Local energies for the Bose–Hubbard model on a graph of six sites and nine bonds

The bonds ⟨ij⟩ are 1–2, 2–3, 2–4, 3–4, 3–5, 3–6, 4–5, 4–6, 5–6. N bosons have H = −Σ t(bᵢ†bⱼ + bⱼ†bᵢ) + Σ U nᵢ(nᵢ − 1)/2. Enclose the lowest eigenvalue E₀ for
  (a) N = 2; t = 2; U = 3
  (b) N = 2; t = 2; U = 1

Bounds are rounded outwards (lower ones down, upper ones up). Percentages come from the rounded numbers as printed.

(a) Use the symmetric wavefunction ψ of the N positions, labelled by the sites' occupations. A hop from a site with n bosons then carries a factor n. No off-diagonal element is positive, so by Perron–Frobenius some ground state is nonnegative and has every symmetry. Up to the site permutations (3 4) and (5 6), the amplitudes (with their weights) are ψ₁ on 200000 (1), ψ₂ on 110000 (2), ψ₃ on 101000 (4), ψ₄ on 100010 (4), ψ₅ on 020000 (1), ψ₆ on 011000 (4), ψ₇ on 010010 (4), ψ₈ on 002000 (2), ψ₉ on 001100 (2), ψ₁₀ on 001010 (8), ψ₁₁ on 000020 (2), ψ₁₂ on 000011 (2). The weight w counts the configurations that share an amplitude, times N!/Π nᵢ!. H is symmetric for the squared norm Σ wψ², and ⟨H⟩ = Σ wψ(Hψ)/Σ wψ². On the amplitudes, H acts as
  (Hψ)₁ = 3ψ₁ − 4ψ₂
  (Hψ)₂ = −2ψ₁ − 4ψ₃ − 2ψ₅
  (Hψ)₃ = −2ψ₂ − 2ψ₃ − 4ψ₄ − 2ψ₆
  (Hψ)₄ = −4ψ₃ − 2ψ₄ − 2ψ₇
  (Hψ)₅ = −4ψ₂ + 3ψ₅ − 8ψ₆
  (Hψ)₆ = −2ψ₃ − 2ψ₅ − 2ψ₆ − 4ψ₇ − 2ψ₈ − 2ψ₉
  (Hψ)₇ = −2ψ₄ − 4ψ₆ − 2ψ₇ − 4ψ₁₀
  (Hψ)₈ = −4ψ₆ + 3ψ₈ − 4ψ₉ − 8ψ₁₀
  (Hψ)₉ = −4ψ₆ − 4ψ₈ − 8ψ₁₀
  (Hψ)₁₀ = −2ψ₇ − 2ψ₈ − 2ψ₉ − 4ψ₁₀ − 2ψ₁₁ − 2ψ₁₂
  (Hψ)₁₁ = −8ψ₁₀ + 3ψ₁₁ − 4ψ₁₂
  (Hψ)₁₂ = −8ψ₁₀ − 4ψ₁₁
The row sums are −1, −8, −10, −8, −9, −14, −12, −13, −16, −14, −9, −12, so E₀ ≥ −16 (Gershgorin).

For any positive ψ, the lowest level is a weighted average of the entry-by-entry ratios Hψ/ψ, as the overlap of ψ with that nonnegative ground state shows. So the least ratio is a lower bound (Barta), while ⟨H⟩ is an upper bound. ψ = (1, 2, 2, 2, 3, 5, 4, 5, 6, 5, 4, 5) gives Hψ = (−5, −16, −26, −20, −39, −58, −52, −69, −80, −68, −48, −56), with ratios of about −5, −8, −13, −10, −13, −11.6, −13, −13.8, −13.33, −13.6, −12, −11.2. The least gives E₀ ≥ −69/5 = −13.8, and ⟨H⟩ = (−5 − 64 − 208 − 160 − 117 − 1160 − 832 − 690 − 960 − 2720 − 384 − 560)/(1 + 8 + 16 + 16 + 9 + 100 + 64 + 50 + 72 + 200 + 32 + 50) = −1310/103 ≤ −12.7184.

ψ = (1, 3, 5, 4, 8, 14, 12, 17, 20, 17, 13, 15) gives Hψ = (−9, −38, −60, −52, −100, −176, −156, −221, −260, −222, −157, −188), with ratios of about −9, −12.67, −12, −13, −12.5, −12.57, −13, −13, −13, −13.06, −12.08, −12.53. The least gives E₀ ≥ −222/17 ≥ −13.0589, and ⟨H⟩ = (−9 − 228 − 1200 − 832 − 800 − 9856 − 7488 − 7514 − 10400 − 30192 − 4082 − 5640)/(1 + 18 + 100 + 64 + 64 + 784 + 576 + 578 + 800 + 2312 + 338 + 450) ≤ −12.8580.

Hence −13.0589 ≤ E₀ ≤ −12.8580, a gap of 1.6% of the trial energy's depth below the best unsymmetrized configuration (at 0). Numerically (uncertified) E₀ ≈ −12.8659, so the lower bound has 96% of the slack.

(b) Now
  (Hψ)₁ = ψ₁ − 4ψ₂
  (Hψ)₂ = −2ψ₁ − 4ψ₃ − 2ψ₅
  (Hψ)₃ = −2ψ₂ − 2ψ₃ − 4ψ₄ − 2ψ₆
  (Hψ)₄ = −4ψ₃ − 2ψ₄ − 2ψ₇
  (Hψ)₅ = −4ψ₂ + ψ₅ − 8ψ₆
  (Hψ)₆ = −2ψ₃ − 2ψ₅ − 2ψ₆ − 4ψ₇ − 2ψ₈ − 2ψ₉
  (Hψ)₇ = −2ψ₄ − 4ψ₆ − 2ψ₇ − 4ψ₁₀
  (Hψ)₈ = −4ψ₆ + ψ₈ − 4ψ₉ − 8ψ₁₀
  (Hψ)₉ = −4ψ₆ − 4ψ₈ − 8ψ₁₀
  (Hψ)₁₀ = −2ψ₇ − 2ψ₈ − 2ψ₉ − 4ψ₁₀ − 2ψ₁₁ − 2ψ₁₂
  (Hψ)₁₁ = −8ψ₁₀ + ψ₁₁ − 4ψ₁₂
  (Hψ)₁₂ = −8ψ₁₀ − 4ψ₁₁
The row sums are −3, −8, −10, −8, −11, −14, −12, −15, −16, −14, −11, −12, so E₀ ≥ −16.

ψ = (1, 2, 2, 2, 4, 5, 4, 6, 6, 5, 4, 4) gives Hψ = (−7, −18, −26, −20, −44, −62, −52, −78, −84, −68, −52, −56), with ratios −7, −9, −13, −10, −11, −12.4, −13, −13, −14, −13.6, −13, −14. The least gives E₀ ≥ −14, and ⟨H⟩ = (−7 − 72 − 208 − 160 − 176 − 1240 − 832 − 936 − 1008 − 2720 − 416 − 448)/(1 + 8 + 16 + 16 + 16 + 100 + 64 + 72 + 72 + 200 + 32 + 32) = −8223/629 ≤ −13.0731.

ψ = (1, 3, 5, 4, 9, 13, 11, 18, 19, 16, 13, 14) gives Hψ = (−11, −40, −58, −50, −107, −172, −146, −238, −252, −214, −171, −180), with ratios of about −11, −13.33, −11.6, −12.5, −11.89, −13.23, −13.27, −13.22, −13.26, −13.375, −13.15, −12.86. The least gives E₀ ≥ −107/8 = −13.375, and ⟨H⟩ = (−11 − 240 − 1160 − 800 − 963 − 8944 − 6424 − 8568 − 9576 − 27392 − 4446 − 5040)/(1 + 18 + 100 + 64 + 81 + 676 + 484 + 648 + 722 + 2048 + 338 + 392) ≤ −13.2024.

Hence −13.375 ≤ E₀ ≤ −13.2024, a gap of 1.3% of the trial energy's depth below the best unsymmetrized configuration (at 0). Numerically E₀ ≈ −13.2143, so the lower bound has 93% of the slack.